Cutting an 11-site piece of the triangular lattice into fragments: lower bounds in the attractive Hubbard model

The sites, with one orbital each, lie on a triangular grid:

     1   2
   3   4   5   6
 7   8       9
      10
        11

The 16 nearest-neighbour bonds are 1–2, 3–4–5–6, 7–8, 10–11, 1–3, 1–4, 2–4, 2–5, 3–7, 3–8, 4–8, 5–9, 6–9 and 8–10. The Hamiltonian is H = −t Σ hᵢⱼ + U Σ nᵢ↑nᵢ↓, where hᵢⱼ = Σσ (c†ᵢσ cⱼσ + h.c.) hops along a bond. Here t = −1 and U = −4, so energies are in units of |t|.

We bound E₀, the lowest energy of this finite lattice model with 12 electrons, using interacting pieces of at most six sites.

Bounds are rounded outwards (lower ones down, upper ones up). Gaps and percentages come from the printed numbers.

From above, the best determinant found gives −30.311 and a Lanczos vector of spin 0 over 213,444 determinants gives E₀ ≤ −32.047, with a hopping energy of −12.9. For a lower bound, put xᵢ = nᵢ − 1 and qᵢ = xᵢ²/2. Since Σxᵢ = 1, the on-site terms equal −4Σqᵢ − 2, and any multiple μ(Σxᵢ − 1) can be subtracted. If H is cut into pieces, E₀ is at least the sum of their lowest eigenvalues, each taken over all electron numbers N and spins S (Anderson's bound).

Start with the stars (a site and its neighbours). A piece that lies inside a larger one is dropped. Each term is shared equally among those of the five pieces that contain it. Here μ = 0, which leaves a constant of −2.

piece | how many | N, S | energy ≥
h₁₂ + (1/2)(h₁₃ + h₁₄ + h₂₄ + h₂₅ + h₄₅) + (1/3)(h₃₄ + h₃₈ + h₄₈) − 2(q₁ + q₂ + q₅) − (4/3)q₃ − (q₄ + q₈) | 1 | 6, 0 | −7.414
(1/2)(h₁₃ + h₁₄ + h₃₇ + h₇₈) + (1/3)(h₃₄ + h₃₈ + h₄₈) − 2(q₁ + q₇) − (4/3)q₃ − (q₄ + q₈) | 1 | 6, 0 | −5.521
(1/2)(h₂₄ + h₂₅ + h₄₅) + h₅₆ + h₅₉ + h₆₉ − 2(q₂ + q₅) − q₄ − 4(q₆ + q₉) | 1 | 6, 0 | −9.546
(1/3)(h₃₄ + h₃₈ + h₄₈) + (1/2)(h₃₇ + h₇₈ + h₈,₁₀) − (4/3)q₃ − (q₄ + q₈) − 2(q₇ + q₁₀) | 1 | 6, 0 | −5.157
(1/2)h₈,₁₀ + h₁₀,₁₁ − q₈ − 2q₁₀ − 4q₁₁ | 1 | 2, 0 or 4, 0 | −4.662

So E₀ ≥ −2 − 7.414 − 5.521 − 9.546 − 5.157 − 4.662 = −34.300. The pieces' ground states disagree: ⟨h₂₄⟩ is −1.53 in {2, 4, 5, 6, 9} but −0.64 in {1, 2, 3, 4, 5, 8} (the symmetry-averaged trial state has −0.91), and ⟨q₈⟩ is 0.339 in {3, 4, 7, 8, 10} but 0.455 in {8, 10, 11} (the trial state has 0.369). Moving a little of a term to the piece where it contributes the higher energy raises the sum.

The next table tunes the shares, then adds a free-electron piece that spans the whole graph (its minimum is −Σ|one-electron levels|), and then lets overlapping pieces trade terms Sᵢ·Sⱼ, xᵢxⱼ and longer hops that cancel in the sum. Each entry has its own tuned μ.

pieces | how many | sites in each | equal | tuned | free piece | trades | gap/hopping energy | seconds
bonds | 16 | 2 | −46.51 | −46.02 | −37.13 | −37.13 | 39% | 2.0
stars | 5 | 3–6 | −34.30 | −32.83 | −32.83 | −32.74 | 5.4% | 7.1
connected triples | 26 | 3 | −39.41 | −36.70 | −35.15 | −34.94 | 22% | 8.0
connected sets of four | 43 | 4 | −38.54 | −33.93 | −33.90 | −33.68 | 13% | 32

For the stars, the three steps remove 65%, 0% and 4% of the equal shares' gap.

Here is a whole certificate on the stars, with the shares from the column “tuned” rounded. Here μ = −0.15, which leaves a constant of −2.15. A piece's slack is its mean in the trial state less its bound.

piece | copies | N, S | energy ≥ | slack
h₁₂ + 0.6(h₁₃ + h₃₄ + h₄₅) + 0.95h₁₄ + 1.05h₂₄ + 0.5h₂₅ + 0.1h₃₈ + 0.45h₄₈ − 3.9q₁ − 4q₂ − 0.95q₃ − 4.2q₄ − 0.25q₅ + 0.1q₈ + 0.2(x₁ + x₄) + 0.25x₂ − 0.05(x₃ + x₅) − 0.1x₈ | 1 | 8, 0 | −9.477 | 0.309
0.4(h₁₃ + h₃₈) + 0.05h₁₄ + 0.25h₃₄ + 0.65h₃₇ + 0.2h₄₈ + 0.35h₇₈ − 0.1q₁ − 2.5q₃ + 0.1q₄ − 2q₇ − 0.75q₈ − 0.05x₁ + 0.05(x₃ + x₇) + 0.15x₈ | 1 | 4, 0 | −3.915 | 0.148
−0.05h₂₄ + 0.5h₂₅ + 0.4h₄₅ + h₅₆ + h₅₉ + h₆₉ − 3.75q₅ − 4(q₆ + q₉) − 0.1x₂ − 0.05x₄ + 0.2x₅ + 0.15(x₆ + x₉) | 1 | 6, 0 | −8.069 | 0.125
0.15h₃₄ + 0.35(h₃₇ + h₄₈) + 0.5h₃₈ + 0.65h₇₈ + 0.4h₈,₁₀ − 0.55q₃ + 0.1q₄ − 2q₇ − 3.55q₈ − 0.1q₁₀ + 0.15(x₃ + x₈) + 0.1x₇ − 0.05x₁₀ | 1 | 5, 1/2 | −4.292 | 0.184
0.6h₈,₁₀ + h₁₀,₁₁ + 0.2q₈ − 3.9q₁₀ − 4q₁₁ − 0.05x₈ + 0.2x₁₀ + 0.15x₁₁ | 1 | 2, 0 | −4.976 | 0.065

So E₀ ≥ −2.15 − 9.477 − 3.915 − 8.069 − 4.292 − 4.976 = −32.879. The slacks add up to 0.831, which is this certificate's gap up to rounding, and 37% of that lies in the piece on {1, 2, 3, 4, 5, 8}. The best entry in the table of all the cuts gives −32.74 ≤ E₀ ≤ −32.047.